# Onsager's bound, improved by the squares of the random-phase approximation: four empty orbitals and one lone pair of Be₂ at 2.70 Å

Be₂, with its nuclei 2.70 Å apart along z. We keep 2 electrons in 5 delocalized RHF/cc-pVTZ orbitals, named by their main parts, and freeze the other 6. Filled in the mean field: 1 = s(Be2). Empty: 2 = pz(Be1) − pz(Be2), 3 = px(Be2), 4 = py(Be2), 5 = pz(Be1) + pz(Be2). The exchange integrals (pq|pq) listed below are rounded up, to keep the repulsion positive.

H = Σ h_pq E_pq + ½ Σ (pq|rs) (E_pq E_rs − δ_qr E_ps), where E_pq = a†_p↑ a_q↑ + a†_p↓ a_q↓. It is defined by these rounded integrals, in millihartree, with h_pq = h_qp and (pq|rs) = (qp|rs) = (rs|pq). Any others are zero.
h11 = −653, h22 = −433, h33 = −508, h44 = −508, h55 = −268, h12 = 20, h15 = 34, h25 = 111
(11|11) = 337, (11|22) = 265, (11|33) = 339, (11|44) = 339, (11|55) = 288, (22|22) = 280, (22|33) = 252, (22|44) = 252, (22|55) = 290, (33|33) = 369, (33|44) = 329, (33|55) = 276, (44|44) = 369, (44|55) = 276, (55|55) = 332
(12|12) = 56, (13|13) = 72, (14|14) = 72, (15|15) = 37, (23|23) = 13, (24|24) = 13, (25|25) = 76, (34|34) = 20, (35|35) = 15, (45|45) = 15
(11|12) = −20, (11|15) = −34, (11|25) = −66, (22|12) = 9, (22|15) = −5, (33|12) = −25, (33|15) = −39, (33|25) = −68, (44|12) = −25, (44|15) = −39, (44|25) = −68, (55|12) = 29, (55|15) = −25
(12|15) = −21, (12|25) = 38, (13|23) = −11, (13|35) = −18, (14|24) = −11, (14|45) = −18, (15|25) = 16, (23|35) = −6, (24|45) = −6

Proved bounds are rounded outwards, the gaps between them come from the printed numbers, and a number after “at most” is rounded up. Means, estimates and other approximate numbers below are rounded one at a time, so a list of them can miss its exact total in the last digit, and one that shows as zero may just be small. The bounds and gains that are used to compare choices come from unrounded coefficients, so a proof with rounded ones can differ from them. Choices that are combined are tuned again together, so their gains do not simply add.

The aim is to bound the lowest energy E of 2 electrons from below, by writing H as nonnegative operators plus a one-electron operator. Write E12 for E_pq with p = 1 and q = 2, n1 = E11, T12 = E12 + E21 and |A|² = A†A.

## The repulsion as a sum of squares

Measure the densities from their mean-field values: δn1 = n1 − 2, δn2 = n2, δn3 = n3, δn4 = n4 and δn5 = n5. Let X_pq be δn_p for p = q and T_pq for p < q, and W = ½ Σ (pq|rs) X_pq X_rs, summed over p ≤ q and r ≤ s. Then H − W = Σ h_pq E_pq + J − S. Here J is the mean field's Hartree potential less its Hartree energy, and S = ½ Σ (pr|rq) E_pq is the self-interaction:
J = −674 + 674 n1 + 530 n2 + 678 n3 + 678 n4 + 576 n5 − 40 T12 − 68 T15 − 132 T25
S = 287 n1 + 219 n2 + 244.5 n3 + 244.5 n4 + 237.5 n5 − 8.5 T12 − 28.5 T15 − 16.5 T25

Completing the square in each X in turn (a Cholesky factorization) writes W as a sum of squares of Hermitian operators, whose weights are all positive: δn1 169, δn2 36, δn3 13, δn4 8.0, δn5 15, T12 13, T13 36, T14 36, T15 3.4, T23 5.7, T24 5.7, T25 0.11, T34 10, T35 1.9, T45 1.9. Dropping W, as Onsager did, leaves
H ≥ −674 − 266 n1 − 122 n2 − 74.5 n3 − 74.5 n4 + 70.5 n5 − 11.5 T12 − 5.5 T15 − 4.5 T25
A one-electron operator is least when the lowest eigenvectors of its matrix are filled with two electrons each. Its eigenvalues, rounded down, are −267.1, −121.2, −74.5, −74.5 and 70.6, so E ≥ −674 − 2·267.1 = −1208.2. Here and below, weights and slacks are shown rounded, but the weights' signs and the bounds on the eigenvalues were checked in exact arithmetic.

## A trial state

H is small enough to diagonalize numerically, so we use the ground state and its energy to choose a short trial state, allowing up to seven configurations and 26 determinants in all. For an upper bound, mix these configurations, where |0↑00↓⟩ means a†_2↑ a†_5↓ acting on the vacuum, and so on:
φ1 = |20000⟩
φ2 = |00200⟩ + |00020⟩
φ3 = |02000⟩
φ4 = |0↑00↓⟩ − |0↓00↑⟩
φ5 = |00002⟩
The determinant |20000⟩ has the energy −2·653 + 337 = −969. By the Slater–Condon rules, the lower triangle of ⟨φi|H + 969|φj⟩ is
φ1: 0
φ2: 144, 684
φ3: 56, 26, 383
φ4: −42, −24, 222, 1268
φ5: 37, 30, 76, 222, 765
Take ψ = 50 φ1 − 9 φ2 − 7 φ3 + 3 φ4 − 2 φ5. Then ⟨ψ|H + 969|ψ⟩ = −104365 and ⟨ψ|ψ⟩ = 2733, so E ≤ −969 − 104365/2733 ≤ −1007.1.

## Where the slack is

Dropping W treats every X as if it could stay at zero. But in |20000⟩ a transition density T_ia, from an orbital i to an emptier orbital a, has ⟨T_ia²⟩ = n_i − n_a, so the loss should be near ½ Σ (n_i − n_a)(ia|ia) = 56 + 72 + 72 + 37 = 237. The bounds are in fact about 201.1 apart, of which ⟨W⟩ in ψ is 166.6, and 34.4 is the one-electron operator's mean in ψ above its minimum. Rounding accounts for the remaining 0.1.

## Squares that nearly vanish on the ground state

The de-excitation E_ia gives zero on the mean-field state, so a square built around it wastes little. With a little T_ia added, w E_ia + c T_ia = (w + c) E_ia + c E_ai has the form of an annihilation operator of the random-phase approximation. For any C = Σ c_pq X_pq and w > 0,
|w E_ia + C|²/w = w E_ai E_ia + ½ (T_ia C + C T_ia) + C²/w + ½ [E_ai − E_ia, C].
The two middle terms come out of W. The commutator is a one-electron operator, by [E_pq, E_rs] = δ_qr E_ps − δ_ps E_rq. The first term has to be paid for by the gap between the two orbitals' levels, which are the coefficients of n_i and n_a in the bound on H above. The operator E_ai E_ia is at most 2, and vanishes if a is empty or i is full, so for any split w = u + v with u, v ≥ 0,
2u (2 − n_i) + 2v n_a − w E_ai E_ia ≥ 0.
Subtracting this from H raises level i by 2u and lowers level a by 2v. For an estimate take C = c T_ia alone. It uses up the term ½ K T_ia² of W, where K = (ia|ia), when c + c²/w = K/2, and its commutator c (n_a − n_i) then gains c for each electron that i has more than a. The levels meet when 2w + 2c reaches their gap Δ, which gives c = KΔ/(2K + 2Δ).

| excitation i → a | K | Δ | c | w | estimated gain |
| --- | --- | --- | --- | --- | --- |
| 1 → 2 | 56 | 144 | 20 | 52 | 40 |
| 1 → 3 | 72 | 191.5 | 26 | 70 | 52 |
| 1 → 4 | 72 | 191.5 | 26 | 70 | 52 |
| 1 → 5 | 37 | 336.5 | 16.7 | 152 | 33 |

Excitations that share an orbital have to share its distance from the Fermi level, so begin with the best set that share none, leaving out any that gains under a tenth as much as the largest. That is 1 → 3 alone, for an estimated gain of 52. Once T_ia² is used up, W can stay positive only if its other terms with T_ia go too. So each further X_pq enters C with about (ia|pq)/(1 + 2c/w), less whatever any other squares already take of that coupling. Since all the levels have to fit around one Fermi level, we take w and its split into u and v from a numerical optimization of every coefficient, and then tune them to suit this rule for C.

For 1 → 3 take u = 0 and v = 70:
140 n3 − 70 E31E13 ≥ 0
|70 E13 + C13|²/70 ≥ 0, with C13 = 26.1 T13 − 6 T23 − 10 T35
½ [E31 − E13, C13] = −26.1 n1 + 26.1 n3 + 3 T12 + 5 T15

Subtract all these nonnegative operators from H. An exact Cholesky factorization confirms that what remains of W is still a sum of squares. Its terms in the T_ia² are roughly
28 T12² + 0.17 T13² + 36 T14² + 19 T15²
Dropping it leaves
H ≥ −674 − 239.9 n1 − 122 n2 − 240.6 n3 − 74.5 n4 + 70.5 n5 − 14.5 T12 − 10.5 T15 − 4.5 T25
Its eigenvalues, rounded down, are −242.1, −240.6, −120.3, −74.5 and 70.9, so E ≥ −674 − 2·242.1 = −1158.2.

The lower bound is at most 151.1 below the upper bound. Evaluating each nonnegative part in ψ shows where that slack lies.

| part | slack |
| --- | --- |
| the bound on E31E13 | 4.1 |
| the square for 1 → 3 | 2.2 |
| what remains of W | 122.4 |
| the one-electron part | 22.3 |
| rounding of the total and of the rows above | 0.1 |

## What to add next

- A square for another excitation takes its exchange integral out of W, but competes for the same gaps.
- The bound on E_ai E_ia is loose when both electrons have moved from i to a. Squares of pair operators can put that slack to use. A plain square leaves a loss of K − 2c = K²/(K + Δ), which is roughly twice the pair's true correlation energy, so they should win back about half of that.
- Any sum q of the δn is an integer, so q(q + 1) ≥ 0 and q(q − 1) ≥ 0. Subtracting a multiple of the first spends some of W to lower those orbitals' levels, and of the second to raise them, which can leave more room for u and v.
- A leftover term in T_ia lets the one-electron part mix i and a without paying any repulsion. Centring the squares on another density adds that density's potential, which can cancel the term.

With every coefficient optimized numerically, the inequalities used so far would give about −1157.8. The table has a selection of candidates. The last column is how much each candidate would add to that, optimized in the same way (computed, not proved).

| candidate | evidence | gain |
| --- | --- | --- |
| a square for 1 → 2 | what remains of W's T12² term is 38 in ψ, and level 2 is now 118 above level 1 | 36.7 |
| a square for 1 → 4 | what remains of W's T14² term is 44 in ψ, and level 4 is now 165 above level 1 | 45.2 |
| a square for 1 → 5 | what remains of W's T15² term is 31 in ψ, and level 5 is now 310 above level 1 | 33.7 |
| pair squares for 1 → 3 | ½ K²/(K + Δ) ≈ 9.8 | 6.0 |
| a downward shift of level 1 | now at −240 | 0.0 |
| an upward shift of level 3 | now at −241 | 0.0 |
| new centres | T12 has the coefficient −15, and level 2 is now 118 above level 1 | 2.1 |

Go through the best candidates in order of gain, keeping each that still adds enough to those already kept, up to three now and two more in a second and last round. What counts as enough is set afresh in each round, from its best gain and the distance to the upper bound. Take a square for 1 → 4, a square for 1 → 2 and a square for 1 → 5, for a bound of about −1047.9.

After that the others would add: pair squares for 1 → 3, 6.0; a downward shift of level 1, 0.1; an upward shift of level 3, 0.2; new centres, 0.3.

Take pair squares for 1 → 3 as well, for a bound of about −1041.9.

## The improved proof

Start again from Onsager's form of H, with new weights and with operators D in place of the C. The weights are found as before, and the D follow the same rule as the C. With that rule and the rounding, the proof can fall short of the optimized bound.

With the pair operator P_p = a_p↓ a_p↑, the bound on E_ai E_ia still holds after subtracting 2u |P_i†|² + 2v |P_a|². Put in their place 2u |P_i† + t P_a†|² + 2v |P_a + t P_i|², which nearly vanish if −t is near the amplitude for moving the pair from i to a. Since 2 (P_a†P_i + P_i†P_a) = T_ia² − 2 E_ai E_ia + n_a − n_i, 2|P_i|² ≤ n_i and 2|P_a†|² ≤ 2 − n_a, that gives
2u (2 − n_i) + 2v n_a + ½ s (T_ia² + n_a − n_i) + u t² (2 − n_a) + v t² n_i − w E_ai E_ia ≥ 0,
where s = 2 (u + v) t and w = u + v + s. We round u t² and v t² up.

For 1 → 3 take u = 0, v = 40 and s = 19, so that t ≈ 0.24:
−7.2 n1 + 89.5 n3 + 9.5 T13² − 59 E31E13 ≥ 0
|59 E13 + D13|²/59 ≥ 0, with D13 = 19.7 T13 − 7 T23 − 11 T35
½ [E31 − E13, D13] = −19.7 n1 + 19.7 n3 + 3.5 T12 + 5.5 T15

For 1 → 4 take u = 0 and v = 43:
86 n4 − 43 E41E14 ≥ 0
|43 E14 + D14|²/43 ≥ 0, with D14 = 23.3 T14 − 5 T24 − 9 T45
½ [E41 − E14, D14] = −23.3 n1 + 23.3 n4 + 2.5 T12 + 4.5 T15

For 1 → 2 take u = 0 and v = 21:
42 n2 − 21 E21E12 ≥ 0
|21 E12 + D12|²/21 ≥ 0, with D12 = 15.2 T12 − 11 δn1 + 3 δn2 − 13 δn3 − 13 δn4 + 10 δn5 − 2.3 T15 + 17 T25
½ [E21 − E12, D12] = −15.2 n1 + 15.2 n2 − 7 T12 − 8.5 T15 − 1.15 T25

For 1 → 5 take u = 0 and v = 110:
220 n5 − 110 E51E15 ≥ 0
|110 E15 + D15|²/110 ≥ 0, with D15 = 15.7 T15 − 28 δn1 − 3 δn2 − 32 δn3 − 32 δn4 − 18 δn5 − 11.9 T12 + 15 T25
½ [E51 − E15, D15] = −15.7 n1 + 15.7 n5 − 7.5 T12 − 5 T15 − 5.95 T25

Subtract all these nonnegative operators from H. An exact Cholesky factorization confirms that what remains of W is still a sum of squares. Its terms in the T_ia² are roughly
0.51 T12² + 0.22 T13² + 0.075 T14² + 0.31 T15²
Dropping it leaves
H ≥ −674 − 184.9 n1 − 179.2 n2 − 183.7 n3 − 183.8 n4 − 165.2 n5 − 3 T12 − 2 T15 + 2.6 T25
Its eigenvalues, rounded down, are −186.3, −183.8, −183.7, −178.7 and −164.5, so E ≥ −674 − 2·186.3 = −1046.6.

The lower bound is at most 39.5 below the upper bound. Evaluating each nonnegative part in ψ shows where that slack lies.

| part | slack |
| --- | --- |
| the bound on E31E13 | 0.3 |
| the square for 1 → 3 | 1.2 |
| the bound on E41E14 | 2.5 |
| the square for 1 → 4 | 5.7 |
| the bound on E21E12 | 0.9 |
| the square for 1 → 2 | 9.0 |
| the bound on E51E15 | 1.0 |
| the square for 1 → 5 | 2.0 |
| what remains of W | 13.5 |
| the one-electron part | 3.3 |
| rounding of the total and of the rows above | 0.1 |

## Result

So −1046.6 ≤ E ≤ −1007.1 is proved for this Hamiltonian. The window is 39.5 millihartree wide, against the 38.1 by which the upper bound lies below the mean-field determinant. Diagonalizing in floating point gives E ≈ −1007.4, which isn't part of the proof.

# The same method for 4 electrons in 4 orbitals of isodiazene with its N1–H4 bond stretched to 2.45 Å

Isodiazene (H₂N₂, SMILES [NH2+]=[N-], with its heavy atoms numbered from the left), with its N1–H4 bond stretched from 1.06 to 2.45 Å. Bond lengths in Å: N1–N2 1.19; N1–H3 1.06. We keep 4 electrons in 4 localized RHF/6-31G orbitals, and freeze the other 12. Filled in the mean field: 1 = σ(H3–N1–H4), 2 = π(N1–N2). Empty: 3 = π*(N1–N2), 4 = σ*(N2–N1–H4). The exchange integrals (pq|pq) listed below are rounded up, to keep the repulsion positive.

H = Σ h_pq E_pq + ½ Σ (pq|rs) (E_pq E_rs − δ_qr E_ps), where E_pq = a†_p↑ a_q↑ + a†_p↓ a_q↓. It is defined by these rounded integrals, in units of 10 millihartree, with h_pq = h_qp and (pq|rs) = (qp|rs) = (rs|pq). Any others are zero.
h11 = −214, h22 = −200, h33 = −154, h44 = −138, h14 = −27, h23 = −25
(11|11) = 56, (11|22) = 44, (11|33) = 40, (11|44) = 37, (22|22) = 55, (22|33) = 54, (22|44) = 39, (33|33) = 60, (33|44) = 41, (44|44) = 43
(12|12) = 2, (13|13) = 2, (14|14) = 8, (23|23) = 17, (24|24) = 2, (34|34) = 2
(11|14) = 11, (11|23) = 11, (22|14) = 9, (22|23) = 5, (33|14) = 6, (33|23) = −4, (44|14) = 1, (44|23) = 1
(12|13) = 1, (12|34) = 1, (13|24) = 1, (14|23) = 5

The aim is to bound the lowest energy E of 4 electrons from below, by writing H as nonnegative operators plus a one-electron operator.

## The repulsion as a sum of squares

Measure the densities from their mean-field values: δn1 = n1 − 2, δn2 = n2 − 2, δn3 = n3 and δn4 = n4. Then H − W = Σ h_pq E_pq + J − S.
J = −398 + 200 n1 + 198 n2 + 188 n3 + 152 n4 + 40 T14 + 32 T23
S = 34 n1 + 38 n2 + 40.5 n3 + 27.5 n4 + 6 T14 + T23

Completing the square in each X in turn (a Cholesky factorization) writes W as a sum of squares of Hermitian operators, whose weights are all positive: δn1 28, δn2 10, δn3 3.2, δn4 5.9, T12 1.0, T13 0.75, T14 1.4, T23 2.4, T24 0.67, T34 0.63. Dropping W, as Onsager did, leaves
H ≥ −398 − 48 n1 − 40 n2 − 6.5 n3 − 13.5 n4 + 7 T14 + 6 T23
Its eigenvalues, rounded down, are −49.37, −41.05, −12.14 and −5.46, so E ≥ −398 − 2·49.37 − 2·41.05 = −578.84.

## A trial state

H is small enough to diagonalize numerically, so we use the ground state and its energy to choose a short trial state, allowing up to seven configurations and 26 determinants in all. For an upper bound, mix these configurations, where |↑20↓⟩ means a†_1↑ a†_2↑ a†_2↓ a†_4↓ acting on the vacuum, and so on:
φ1 = |2200⟩
φ2 = |2020⟩
φ3 = |0202⟩
φ4 = |↑↑↓↓⟩ − 2|↑↓↑↓⟩ + |↑↓↓↑⟩ + |↓↑↑↓⟩ − 2|↓↑↓↑⟩ + |↓↓↑↑⟩
φ5 = |↑20↓⟩ − |↓20↑⟩
φ6 = |2↑↓0⟩ − |2↓↑0⟩
φ7 = |0022⟩
The determinant |2200⟩ has the energy −2·214 − 2·200 + 56 + 55 + 4·44 − 2·2 = −545. By the Slater–Condon rules, the lower triangle of ⟨φi|H + 545|φj⟩ is
φ1: 0
φ2: 17, 81
φ3: 8, 0, 119
φ4: 30, 24, 24, 1254
φ5: 4, 0, −16, −54, 110
φ6: 2, −16, 0, −6, 18, 108
φ7: 0, 8, 17, 30, 0, 0, 224
Take ψ = 100 φ1 − 20 φ2 − 7 φ3 − 2 φ4 − 5 φ5 − 4 φ6 + φ7. Then ⟨ψ|H + 545|ψ⟩ = −51073 and ⟨ψ|ψ⟩ = 10580, so E ≤ −545 − 51073/10580 ≤ −549.82.

## Where the slack is

Dropping W treats every X as if it could stay at zero. But in |2200⟩ a transition density T_ia, from an orbital i to an emptier orbital a, has ⟨T_ia²⟩ = n_i − n_a, so the loss should be near ½ Σ (n_i − n_a)(ia|ia) = 2 + 8 + 17 + 2 = 29. The bounds are in fact about 29.02 apart, of which ⟨W⟩ in ψ is 22.56, and 6.45 is the one-electron operator's mean in ψ above its minimum. Rounding accounts for the remaining 0.01.

## Squares that nearly vanish on the ground state

| excitation i → a | K | Δ | c | w | estimated gain |
| --- | --- | --- | --- | --- | --- |
| 1 → 3 | 2 | 41.5 | 0.95 | 19.8 | 1.9 |
| 1 → 4 | 8 | 34.5 | 3.25 | 14.0 | 6.5 |
| 2 → 3 | 17 | 33.5 | 5.64 | 11.1 | 11.3 |
| 2 → 4 | 2 | 26.5 | 0.93 | 12.3 | 1.9 |

Excitations that share an orbital have to share its distance from the Fermi level, so begin with the best set that share none, leaving out any that gains under a tenth as much as the largest. That is 1 → 4 and 2 → 3, for an estimated gain of 17.8. Once T_ia² is used up, W can stay positive only if its other terms with T_ia go too. So each further X_pq enters C with about (ia|pq)/(1 + 2c/w), less whatever any other squares already take of that coupling.

For 1 → 4 take u = 5.6 and v = 1.6:
22.4 − 11.2 n1 + 3.2 n4 − 7.2 E41E14 ≥ 0
|7.2 E14 + C14|²/7.2 ≥ 0, with C14 = 2.74 T14 + 5.5 δn1 + 4.8 δn2 + 3.8 δn3 + 0.5 δn4 + 1.22 T23
½ [E41 − E14, C14] = −2.74 n1 + 2.74 n4 + 2.5 T14

For 2 → 3 take u = 2.4 and v = 4.6:
9.6 − 4.8 n2 + 9.2 n3 − 7 E32E23 ≥ 0
|7 E23 + C23|²/7 ≥ 0, with C23 = 4.88 T23 + 3.8 δn1 + 1.4 δn2 − 2.2 δn3 + 0.3 δn4 + 1.19 T14
½ [E32 − E23, C23] = −4.88 n2 + 4.88 n3 + 1.8 T23

Subtract all these nonnegative operators from H. An exact Cholesky factorization confirms that what remains of W is still a sum of squares. Its terms in the T_ia² are roughly
1.0 T13² + 0.015 T14² + 0.011 T23² + 1.0 T24²
Dropping it leaves
H ≥ −430 − 34.06 n1 − 30.32 n2 − 20.58 n3 − 19.44 n4 + 4.5 T14 + 4.2 T23
Its eigenvalues, rounded down, are −35.34, −31.89, −19.02 and −18.17, so E ≥ −430 − 2·35.34 − 2·31.89 = −564.46.

The lower bound is at most 14.64 below the upper bound.

| part | slack |
| --- | --- |
| the bound on E41E14 | 0.08 |
| the square for 1 → 4 | 1.63 |
| the bound on E32E23 | 0.55 |
| the square for 2 → 3 | 2.31 |
| what remains of W | 4.49 |
| the one-electron part | 5.57 |
| rounding of the total and of the rows above | 0.01 |

## What to add next

With every coefficient optimized numerically, the inequalities used so far would give about −563.70. The table has a selection of candidates. The last column is how much each candidate would add to that, optimized in the same way (computed, not proved).

| candidate | evidence | gain |
| --- | --- | --- |
| a square for 1 → 3 | what remains of W's T13² term is 1.9 in ψ, and level 3 is now 13.5 above level 1 | 1.10 |
| a square for 2 → 4 | what remains of W's T24² term is 1.9 in ψ, and level 4 is now 10.9 above level 2 | 0.82 |
| pair squares for 1 → 4 | ½ K²/(K + Δ) ≈ 0.75 | 1.32 |
| pair squares for 2 → 3 | ½ K²/(K + Δ) ≈ 2.86 | 2.19 |
| a downward shift of levels 2 and 3 | now at −30.3 and −20.6 | 0.00 |
| an upward shift of levels 2 and 3 | now at −30.3 and −20.6 | 0.00 |
| new centres | T23 has the coefficient 4.2, and level 3 is now 9.7 above level 2 | 6.84 |

Take new centres and pair squares for 2 → 3, for a bound of about −555.27.

After that the others would add: a square for 1 → 3, 1.22; a square for 2 → 4, 1.20; pair squares for 1 → 4, 0.55; a downward shift of levels 2 and 3, 0.00; an upward shift of levels 2 and 3, 0.00.

Take a square for 1 → 3 and a square for 2 → 4 as well, for a bound of about −553.02.

## The improved proof

Start again from Onsager's form of H, with new weights and with operators D in place of the C.

For 1 → 4 take u = 8.1 and v = 3.5:
32.4 − 16.2 n1 + 7 n4 − 11.6 E41E14 ≥ 0
|11.6 E14 + D14|²/11.6 ≥ 0, with D14 = 3 T14 + 6.3 δn1 + 5.6 δn2 + 4.4 δn3 + 0.6 δn4 + 1.39 T23
½ [E41 − E14, D14] = −3 n1 + 3 n4 + 2.85 T14

For 2 → 3 take u = 3.5, v = 6.8 and s = 4.7, so that t ≈ 0.23:
14.38 − 8.99 n2 + 15.76 n3 + 2.35 T23² − 15 E32E23 ≥ 0
|15 E23 + D23|²/15 ≥ 0, with D23 = 4.58 T23 + 5.9 δn1 + 2.3 δn2 − 3.1 δn3 + 0.5 δn4 + 1.8 T14
½ [E32 − E23, D23] = −4.58 n2 + 4.58 n3 + 2.7 T23

For 1 → 3 take u = 1.9 and v = 0:
7.6 − 3.8 n1 − 1.9 E31E13 ≥ 0
|1.9 E13 + D13|²/1.9 ≥ 0, with D13 = 0.69 T13 + 0.6 T12 + 0.28 T24
½ [E31 − E13, D13] = −0.69 n1 + 0.69 n3 + 0.3 T23

For 2 → 4 take u = 0 and v = 2:
4 n4 − 2 E42E24 ≥ 0
|2 E24 + D24|²/2 ≥ 0, with D24 = 0.7 T24 − 0.1 T12 + 0.3 T13
½ [E42 − E24, D24] = −0.7 n2 + 0.7 n4 − 0.05 T14

To recentre, replace each X by X − x in the D and in what remains of W, and each E_ia in its square by E_ia − x_ia/2. These squares stay nonnegative, and the commutators don't change. The x are tuned numerically along with the weights, and x_ia tends to have the opposite sign to the leftover coefficient of T_ia:
−0.06 for δn1, −0.1 for δn2, 0.1 for δn3, 0.06 for δn4, −0.22 for T14, −0.02 for T23
The old squares minus the new ones is linear in the X, and joins the one-electron part. It is Σ (pq|rs) x_pq (X_rs − ½ x_rs) + ½ Σ (w − 2s) x_ia (T_ia − ½ x_ia). That comes to
12.61608 − 4.18 n1 − 2.48 n2 − 0.58 n3 + 0.32 n4 − 4.036 T14 − 2.996 T23

Subtract all these nonnegative operators from H. An exact Cholesky factorization confirms that what remains of W is still a sum of squares. Its terms in the T_ia² are roughly
0.014 T13² + 0.0081 T14² + 0.0050 T23² + 0.014 T24²
Dropping it leaves
H ≥ −439.76392 − 28.49 n1 − 28.21 n2 − 28.11 n3 − 27.88 n4 + 0.164 T14 + 0.004 T23
Its eigenvalues, rounded down, are −28.54, −28.22, −28.11 and −27.84, so E ≥ −439.76392 − 2·28.54 − 2·28.22 = −553.28392.

The lower bound is at most 3.47 below the upper bound.

| part | slack |
| --- | --- |
| the bound on E41E14 | 0.14 |
| the square for 1 → 4 | 0.83 |
| the bound on E32E23 | 0.08 |
| the square for 2 → 3 | 0.35 |
| the bound on E31E13 | 0.07 |
| the square for 1 → 3 | 0.61 |
| the bound on E42E24 | 0.07 |
| the square for 2 → 4 | 0.54 |
| what remains of W | 0.66 |
| the one-electron part | 0.11 |
| rounding of the total and of the rows above | 0.01 |

## Result

So, rounding outwards, −553.29 ≤ E ≤ −549.82 is proved for this Hamiltonian. The window is 3.47 wide (about 35 millihartree), against the 4.82 by which the upper bound lies below the mean-field determinant. Diagonalizing in floating point gives E ≈ −549.90, which isn't part of the proof.